Magnetization steps of spins 1/2 on a polyhedron of 13 triangles, 3 pentagons and 1 hexagon

All 15 sites have spin s = 1/2. H = Σ J Sᵢ·Sⱼ over 30 bonds:
J = 1 on the path 1–2–…–15, 1–3, 1–9, 2–14, 4–6, 4–7, 4–15, 5–13, 5–15, 6–8, 7–9, 8–10, 9–11, 10–12, 11–14, 12–14, 13–15
Bound the lowest energy E(S) of each total spin. With M the total Sᶻ, which M are provably the ground state's in H − hM?

Bounds on E(S) are rounded outwards (lower ones down, upper ones up), and the largest ε is rounded up. Gaps, steps and percentages come from the printed numbers.

The polarized state has E(15/2) = 30×0.25 = 7.5. A magnon Σ uᵢS⁻ᵢ lowers this by ε if εuᵢ = Σⱼ J sⱼ(uᵢ − uⱼ). Here Σⱼ J sⱼ is 1.5 on {1,2,3}, 2.5 on {4,9,14} and 2 on {5,6,7,8,10,11,12,13,15}, which leads to ε(ε − 3)(ε³ − 6ε² + 10ε − 15/4)(ε⁵ − (21/2)ε⁴ + (169/4)ε³ − (645/8)ε² + (573/8)ε − 729/32)² = 0. The largest ε is the top root of ε³ − 6ε² + 10ε − 15/4, just under 3.347. Magnons are bosons whose hard cores and SᶻSᶻ repulsion (J > 0) only raise the energy, so E(15/2 − k) ≥ 7.5 − 3.347k, and ε is the saturation field.

For S = 9/2, split H − (10/3)M into solvable pieces, whose minima add up to a lower bound. S(A) sums the spins on the sites A, and a ⊗ b → c gives the sizes of two spins and of their sum. M′ is a piece's own M:
  (7/9) S₅·S₆ − (7/9)M′ is least at 1/2 ⊗ 1/2 → 0: (7/9)×(−3/4) − (7/9)×0 = −7/12; likewise S₈·S₁₀ and S₁₂·S₁₃
  (5/9) S₅·S₁₃ − (5/9)M′ is least at 1/2 ⊗ 1/2 → 0: (5/9)×(−3/4) − (5/9)×0 = −5/12; likewise S₆·S₈ and S₁₀·S₁₂
  (1/9) S₄·S(3,5) − (1/6)M′ is least at 1/2 ⊗ 1 → 1/2: (1/9)×(−1) − (1/6)×(1/2) = −7/36; likewise S₄·S(3,6), S₉·S(1,8), S₉·S(1,10), S₁₄·S(2,12) and S₁₄·S(2,13)
  (1/3) S₄·S(3,7) − (1/2)M′ is least at 1/2 ⊗ 1 → 1/2: (1/3)×(−1) − (1/2)×(1/2) = −7/12; likewise S₄·S(3,15), S₉·S(1,7), S₉·S(1,11), S₁₄·S(2,11) and S₁₄·S(2,15)
  (1/9) S₄·S(3,5,6,7,15) is least at 1/2 ⊗ 5/2 → 2: (1/9)×(−7/4) = −7/36; likewise S₉·S(1,7,8,10,11) and S₁₄·S(2,11,12,13,15)
  (1/2) S(1,2,3)² − (3/2)M′ is least at spin 1/2: (1/2)×(3/4) − (3/2)×(1/2) = −3/8
  (1/9) S(4,5,6)² − (1/3)M′ is least at spin 1/2: (1/9)×(3/4) − (1/3)×(1/2) = −1/12; likewise S(8,9,10)² and S(12,13,14)²
  (5/18) S(4,5,15)² − (5/6)M′ is least at spin 1/2: (5/18)×(3/4) − (5/6)×(1/2) = −5/24; likewise S(4,6,7)², S(7,8,9)², S(9,10,11)², S(11,12,14)² and S(13,14,15)²
  (2/9) S(5,13,15)² − (2/3)M′ is least at spin 1/2: (2/9)×(3/4) − (2/3)×(1/2) = −1/6; likewise S(6,7,8)² and S(10,11,12)²
Bonds in several pieces get their full J: 2×1/3 + 3×1/9 = 1 on 1–9; 5/9 + 2/9 + 2×1/9 = 1 on 4–5; 5/9 + 1/3 + 1/9 = 1 on 4–7; 7/9 + 2/9 = 1 on 5–6; 5/9 + 4/9 = 1 on 5–13, 5–15 (and bonds equivalent by symmetry). The pieces' fields total 3/2 + 2×1/2 + 2×1/6 = 17/6 on 1, 2, 3; 2×5/6 + 2×1/2 + 1/3 + 2×1/6 = 10/3 on 4, 9, 14; 5/6 + 7/9 + 2/3 + 5/9 + 1/3 + 1/6 = 10/3 on 5, 6, 8, 10, 12, 13; 2×5/6 + 2/3 + 2×1/2 = 10/3 on 7, 11, 15. The field missing on single spins costs at most 3×(1/2)×(1/2) = 3/4. Subtract the squares' s(s+1) terms, 57/8. The sum is −3×7/12 − 3×5/12 − 6×7/36 − 6×7/12 − 3×7/36 − 3/8 − 3×1/12 − 6×5/24 − 3×1/6 − 3/4 − 57/8 = −37/2, so at M = S, E(S) ≥ −37/2 + (10/3)S.

A moment bound minimizes ⟨H⟩ requiring only ⟨O†O⟩ ≥ 0 for spin polynomials O of a given degree, and that S² acts as S(S+1) in the moments used. From degree 2 it also uses two facts about a sector's lowest state: ⟨[H, Sᵢ·Sⱼ×Sₖ]⟩ = 0, and ⟨[O, [H, O]]⟩ ≥ 0 for O = Σ c Sᵢ·Sⱼ. At S = 9/2 the sizes are 22 (<0.1 s) and 736 (2 s) moments. Certified bounds on E(S), with the pieces retuned for each S:
S | multiplets | magnons ≥ | pieces ≥ | degree 1 ≥ | degree 2 ≥ | trial ≤
13/2 | 14 | 4.153 | 3.828 | −3.235 | 4.031 | 4.154
11/2 | 90 | 0.806 | 0.156 | −5.810 | 0.745 | 0.949
9/2 | 350 | −2.541 | −3.500 | −7.928 | −2.081 | −1.921
7/2 | 910 | −5.888 | −6.577 | −9.607 | −4.258 | −3.807
5/2 | 1638 | −9.235 | −9.000 | −10.869 | −5.888 | −5.532
3/2 | 2002 | −12.582 | −9.000 | −11.741 | −6.949 | −6.500
1/2 | 1430 | −15.929 | −9.000 | −12.250 | −7.449 | −7.071

Relative to the spectrum's width, about 7.5 + 7.071 = 14.571, the worst gaps to the trial energies are 61% for magnons (at S = 1/2), 24% for pieces (at S = 5/2), 51% for degree 1 (at S = 13/2) and 3.1% for degree 2 (at S = 7/2).

M = S is lowest wherever its trial energy − hS is below the lower bound − hS′ of every other spin S′. That proves these steps below saturation:
  M = 1/2 between h = 0 and −6.949 + 7.071 = 0.122
  M = 9/2 between h = −1.921 + 4.258 = 2.337 and 0.806 + 1.921 = 2.727
  M = 11/2 between h = 0.949 + 2.081 = 3.03 and 4.153 − 0.949 = 3.204
The widest of these, at 3/5 of the full M, spans 12% of the saturation field. The table leaves M = 3/2, 5/2, 7/2 and 13/2 undecided.